Cutting a C₁₃H₁₁ anion with two hexagons into fragments: lower bounds in the Hubbard model

The neutral parent is C₁₃H₁₁, with the SMILES [CH2]C1=CC(=C)C=C2C(=C)C=CC=C12. Its 13 carbons, numbered in that order, have one π orbital each, and the 14 bonds are 1–2–3–4–5, 6–7–8–9, 10–11–12–13, 2–13, 4–6, 7–13 and 8–10. The Hamiltonian is H = −t Σ hᵢⱼ + U Σ nᵢ↑nᵢ↓, where hᵢⱼ = Σσ (c†ᵢσ cⱼσ + h.c.) hops along a bond. Here t = 1 and U = 3, so energies are in units of t.

We bound E₀, the lowest energy of this finite lattice model with 14 π electrons, using interacting pieces of at most six atoms.

Bounds are rounded outwards (lower ones down, upper ones up), unless marked “about”. Gaps and percentages come from the printed numbers.

From above, the best determinant found, with Sᶻ = 1, gives −5.812 and a matrix-product state of bond dimension 200 gives E₀ ≤ −7.137, with a hopping energy of −14.4. For a lower bound, put xᵢ = nᵢ − 1 and qᵢ = xᵢ²/2. Since Σxᵢ = 1, the on-site terms equal 3Σqᵢ + 1.5, and any multiple μ(Σxᵢ − 1) can be subtracted. If H is cut into pieces, E₀ is at least the sum of their lowest eigenvalues, each taken over all electron numbers N and spins S (Anderson's bound).

Start with the hexagons with linking pieces. A linking piece is a bond that those rings miss, with its neighbours if that makes at most six. Each term is shared equally among those of the five pieces that contain it. Here μ = 0.6, which leaves a constant of 2.1. Like pieces share a row.

piece | how many | N, S | energy ≥
−h₁₂ − 0.5(h₂₃ + h₂,₁₃) + 3q₁ + 1.5q₂ + q₃ + q₁₃ − 0.6x₁ − 0.3x₂ − 0.2(x₃ + x₁₃) | 1 | 4, 1 | −1.528
−0.5(h₂₃ + h₂,₁₃ + h₃₄ + h₄₆ + h₇,₁₃) − h₆₇ + 1.5(q₂ + q₄ + q₆) + q₃ + q₇ + q₁₃ − 0.3(x₂ + x₄ + x₆) − 0.2(x₃ + x₇ + x₁₃) | 1 | 6, 0 | −3.192
−0.5(h₃₄ + h₄₆) − h₄₅ + q₃ + 1.5(q₄ + q₆) + 3q₅ − 0.2x₃ − 0.3(x₄ + x₆) − 0.6x₅ | 2 | 4, 1 | −1.504
−0.5(h₇₈ + h₇,₁₃ + h₈,₁₀) − (h₁₀,₁₁ + h₁₁,₁₂ + h₁₂,₁₃) + q₇ + q₁₃ + 1.5(q₈ + q₁₀) + 3(q₁₁ + q₁₂) − 0.2(x₇ + x₁₃) − 0.3(x₈ + x₁₀) − 0.6(x₁₁ + x₁₂) | 1 | 6, 0 | −3.812

So E₀ ≥ 2.1 − 1.528 − 3.192 − 2×1.504 − 3.812 = −9.440. The pieces' ground states disagree: ⟨h₇₈⟩ is 0.77 in {7, 8, 9, 10} but 1.46 in {7, 8, 10, 11, 12, 13} (the trial state has 0.77), and ⟨q₆⟩ is 0.040 in {3, 4, 5, 6} but 0.188 in {2, 3, 4, 6, 7, 13} (the trial state has 0.159). Moving a little of a term to the piece where it contributes the higher energy raises the sum.

The next table tunes the shares, then adds a free-electron piece that spans the whole graph (its minimum is −Σ|one-electron levels|), and then lets overlapping pieces trade terms Sᵢ·Sⱼ, xᵢxⱼ and longer hops that cancel in the sum. Each entry has its own tuned μ. A piece that lies inside a larger one is dropped.

pieces | how many | atoms in each | equal | tuned | free piece | trades | gap/hopping energy | seconds
bonds | 14 | 2 | −17.02 | −16.91 | −11.43 | −11.43 | 30% | 2.9
stars (an atom and its neighbours) | 10 | 3–4 | −9.71 | −8.63 | −8.63 | −8.49 | 9.4% | 3.6
connected triples | 20 | 3 | −11.27 | −10.71 | −9.89 | −9.71 | 18% | 6.2
hexagons with linking pieces | 5 | 4–6 | −9.22 | −8.48 | −8.45 | −8.24 | 7.7% | 11
connected sets of four | 31 | 4 | −11.23 | −8.47 | −8.47 | −8.28 | 7.9% | 31
bonds with all their neighbours | 11 | 4–6 | −9.54 | −8.15 | −8.15 | −7.91 | 5.4% | 32

For the bonds with all their neighbours, the three steps remove 58%, 0% and 10% of the equal shares' gap. Without the free piece, the tuned bonds do worse than simply dropping U, which gives about −16.35.

Here is a whole certificate on the hexagons with linking pieces, with the shares from the column “tuned” rounded. Here μ = 0.95, which leaves a constant of 2.45. A piece's slack is its mean in the trial state less its bound.

piece | copies | N, S | energy ≥ | slack
−h₁₂ − 0.8h₂₃ − 0.75h₂,₁₃ + 3q₁ + 2.65q₂ + 0.85q₃ + 0.3q₁₃ − 0.95x₁ − 0.65x₂ − 0.3x₃ − 0.05x₁₃ | 1 | 5, 1/2 | −1.972 | 0.233
−0.2h₂₃ − 0.25(h₂,₁₃ + h₃₄) − 0.45h₄₆ − h₆₇ − 0.5h₇,₁₃ + 0.35q₂ + 1.2q₃ + 0.5q₄ + 2.8q₆ + 1.9q₇ + 0.85q₁₃ − 0.3(x₂ + x₄) − 0.35x₃ − 0.9x₆ − 0.55x₇ − 0.25x₁₃ | 1 | 7, 1/2 | −2.144 | 0.445
−0.75h₃₄ − h₄₅ − 0.55h₄₆ + 0.95q₃ + 2.5q₄ + 3q₅ + 0.2q₆ − 0.3x₃ − 0.65x₄ − 0.95x₅ − 0.05x₆ | 1 | 5, 1/2 | −1.734 | 0.163
−0.65h₇₈ − h₈₉ − 0.55h₈,₁₀ + 0.15q₇ + 2.35q₈ + 3q₉ + 0.1q₁₀ − 0.05x₇ − 0.55x₈ − 0.95x₉ | 1 | 5, 1/2 | −1.753 | 0.162
−0.35h₇₈ − 0.5h₇,₁₃ − 0.45h₈,₁₀ − (h₁₀,₁₁ + h₁₁,₁₂ + h₁₂,₁₃) + 0.95q₇ + 0.65q₈ + 2.9q₁₀ + 3(q₁₁ + q₁₂) + 1.85q₁₃ − 0.35x₇ − 0.4x₈ − 0.95(x₁₀ + x₁₁ + x₁₂) − 0.65x₁₃ | 1 | 6, 0 | −3.359 | 0.372

So E₀ ≥ 2.45 − 1.972 − 2.144 − 1.734 − 1.753 − 3.359 = −8.512. The slacks add up to 1.375, which is this certificate's gap, and 32% of that lies in the piece on {2, 3, 4, 6, 7, 13}. The best entry in the table of all the cuts gives −7.91 ≤ E₀ ≤ −7.137.